Moment hierarchy for the spin-1/2 XXZ model in a field on the J₁–J₂ diamond lattice, J = (1, 0.3), Δ = 0.5, h = 2.5

Spins 1/2 with Pauli matrices X, Y, Z sit on the infinite J₁–J₂ diamond lattice. Its 3D cell has two sites (A1, A2), and A2(1,0,0) is A2 shifted by (1,0,0) cells. Each cell's 16 bonds form two symmetry classes:
class 1, J₁ = 1: A1–A2, A1–A2(1,0,0), A1–A2(0,1,0), A1–A2(0,0,−1) (first neighbours, making a connected net)
class 2, J₂ = 0.3: A1–A1(1,0,0), A1–A1(0,1,0), A1–A1(0,0,1), A1–A1(1,−1,0), A1–A1(1,0,1), A1–A1(0,1,1), A2–A2(1,0,0), A2–A2(0,1,0), A2–A2(0,0,1), A2–A2(1,−1,0), A2–A2(1,0,1), A2–A2(0,1,1) (second neighbours, making separate nets)
H = Σ J (XᵢXⱼ + YᵢYⱼ + Δ ZᵢZⱼ) − h Σ Zᵢ counts each bond once, with Δ = 0.5 and h = 2.5. Bound the ground-state energy per site, e.

Bounds and proved ranges are rounded outwards (lower ends down, upper ends up). Gaps and percentages come from the printed numbers.

Let t₁, t₂ be the means of ⟨XX + YY⟩ over each class, z₁, z₂ those of ⟨ZZ⟩ over each class and m that of ⟨Z⟩ over the sites. Then e = 2t₁ + 1.8 t₂ + z₁ + 0.9 z₂ − 2.5 m. Averaged over spin rotations about z, a bond has ⟨XX⟩ = ⟨YY⟩ = t/2. Let each bond take the field (25/76)|J| from each end. One bond splits into blocks with ZZ = −1 and 1, with levels −2.5, 1.5, −3/19, 22/19 in class 1; −0.75, 0.45, −9/190, 33/95 in class 2. Term by term, e ≥ −2 × 2.5 − 6 × 0.75 = −9.5000.

Any state bounds e from above. These repeat a unit along the given cell vectors, perhaps with commuting or disjoint gates on top, so that interval arithmetic can evaluate them on the infinite lattice.
optimized unit | repeated by | e ≤
22 unentangled spins | (2,−1,−1) (1,2,1) (1,0,2) | −1.5523
ten spins with 80 commuting gates exp(−iθSᶻSᶻ), one a bond, in local axes | (1,0,0) (1,−2,1) (0,1,2) | −1.8003
one 16-site cluster | (2,−1,0) (1,0,2) (0,2,0) | −1.8104
one 16-site cluster joined by two 4-site, two 3-site and one 2-site gate | (2,0,0) (1,0,2) (1,−2,0) | −1.8845

The matrix ⟨P†Q⟩ over any list of operators is positive semidefinite in every state. A ground state averaged over symmetries keeps its energy, so entries can be equated under translations and 48 point operations, and many vanish or coincide by spin symmetries and time reversal. Optimizing over the remaining entries, or moments, is a semidefinite program, whose dual certificate is verified in interval arithmetic. The list is centred on A1, with 1 included, and reach is the sum of an operator's sites' distances from the centre, in bonds. For example, with A1, A2, A1(1,0,0), A2(1,0,0) as sites 0 to 3, the matrix's real part includes
P \ Q | X₀ | X₁ | X₂ | iZ₀Y₂ | iZ₀Y₃
X₀ | 1 | (1/2)t₁ | (1/2)t₂ | (1/2)t₂ | (1/2)t₁
X₁ | (1/2)t₁ | 1 | ⟨X₁X₂⟩ | 0 | 0
X₂ | (1/2)t₂ | ⟨X₁X₂⟩ | 1 | −z₂ | 0
iZ₀Y₂ | (1/2)t₂ | 0 | −z₂ | 1 | (1/2)t₁
iZ₀Y₃ | (1/2)t₁ | 0 | 0 | (1/2)t₁ | 1

rung | operators added (how many) | moments | e ≥ | relative gap to −1.8845 | uncertified t₁, t₂, z₁, z₂, m | seconds
1 | X, Y, Z to reach 1 (51); H's own bond strings to reach 1 (48) | 35 | −2.3596 | 25% | −0.67, −0.07, −0.24, 0.04, 0.27 | <0.1
2 | H's own bond strings to reach 2 (174) | 310 | −2.3596 | 25% | −0.67, −0.07, −0.24, 0.04, 0.27 | 0.2
3 | other Pauli strings on bonds to reach 1 (96) | 315 | −2.3050 | 22% | −0.63, −0.11, −0.19, −0.02, 0.26 | 0.5
4 | X, Y, Z to reach 2 (249); other Pauli strings on bonds to reach 2 (348) | 817 | −2.1864 | 16% | −0.60, −0.07, −0.19, 0.05, 0.28 | 3

Starting from rung 3's −2.3050, each group of operators is either dropped or extended by one shell, and the extensions' gains were used to choose rung 4:
operators | e ≥ if dropped | next reach (how many) | moments | e ≥ if extended
X, Y, Z | −2.4464 | 2 (249) | 544 | −2.2395
H's own bond strings | −2.3446 | not run | – | –
other Pauli strings on bonds | −2.3596 | 2 (348) | 563 | −2.2116
Dropping X, Y, Z costs most, 0.1414 or 34% of that rung's gap. Of the extensions that were run, that of other Pauli strings on bonds gains most, 0.0934 or 22% of that rung's gap.

Rung 4 raises the −9.5000 found by hand to −2.1864, with a separate certificate that isn't printed. So −2.1864 ≤ e ≤ −1.8845, which is 0.3322 to 0.6341 below the unentangled state's −1.5523. Minimizing and maximizing a mean under rung 3 and e ≤ −1.8845 bounds it too.
symmetry-averaged mean | rung 4, uncertified | best trial state | proved range
t₁ | −0.599 | −0.567 | −0.912 to −0.143
t₂ | −0.069 | 0.027 | −0.433 to 0.408
z₁ | −0.191 | −0.091 | not run
z₂ | 0.045 | 0.102 | not run
m | 0.285 | 0.319 | −0.036 to 0.599
XX on A1–A2(1,1,0) (2 steps) | 0.111 | not run | −0.253 to 0.467
XX on A1–A1(1,1,1) (2 steps) | −0.065 | not run | ≤ 0.872
XX on A1–A2(1,1,−1) (3 steps) | −0.035 | not run | not run
XX on A1–A2(1,−1,1) (3 steps) | −0.054 | not run | not run

At other values of h, rung 3 and a state with commuting gates, its repeating unit and angles chosen afresh for each row, give these bounds, beside some of the rung's uncertified means:
h | e ≥ | e ≤ | relative gap | m | XX on A1–A2(1,1,0)
1 | −2.0352 | −1.4653 | 39% | 0.11 | 0.16
1.5 | −2.0985 | −1.5422 | 36% | 0.15 | 0.15
2 | −2.1889 | −1.6530 | 32% | 0.21 | 0.14
3 | −2.4479 | −2.0134 | 22% | 0.32 | 0.13
3.5 | −2.6220 | −2.2345 | 17% | 0.38 | 0.11
4.5 | −3.0873 | −2.8171 | 9.6% | 0.55 | 0.08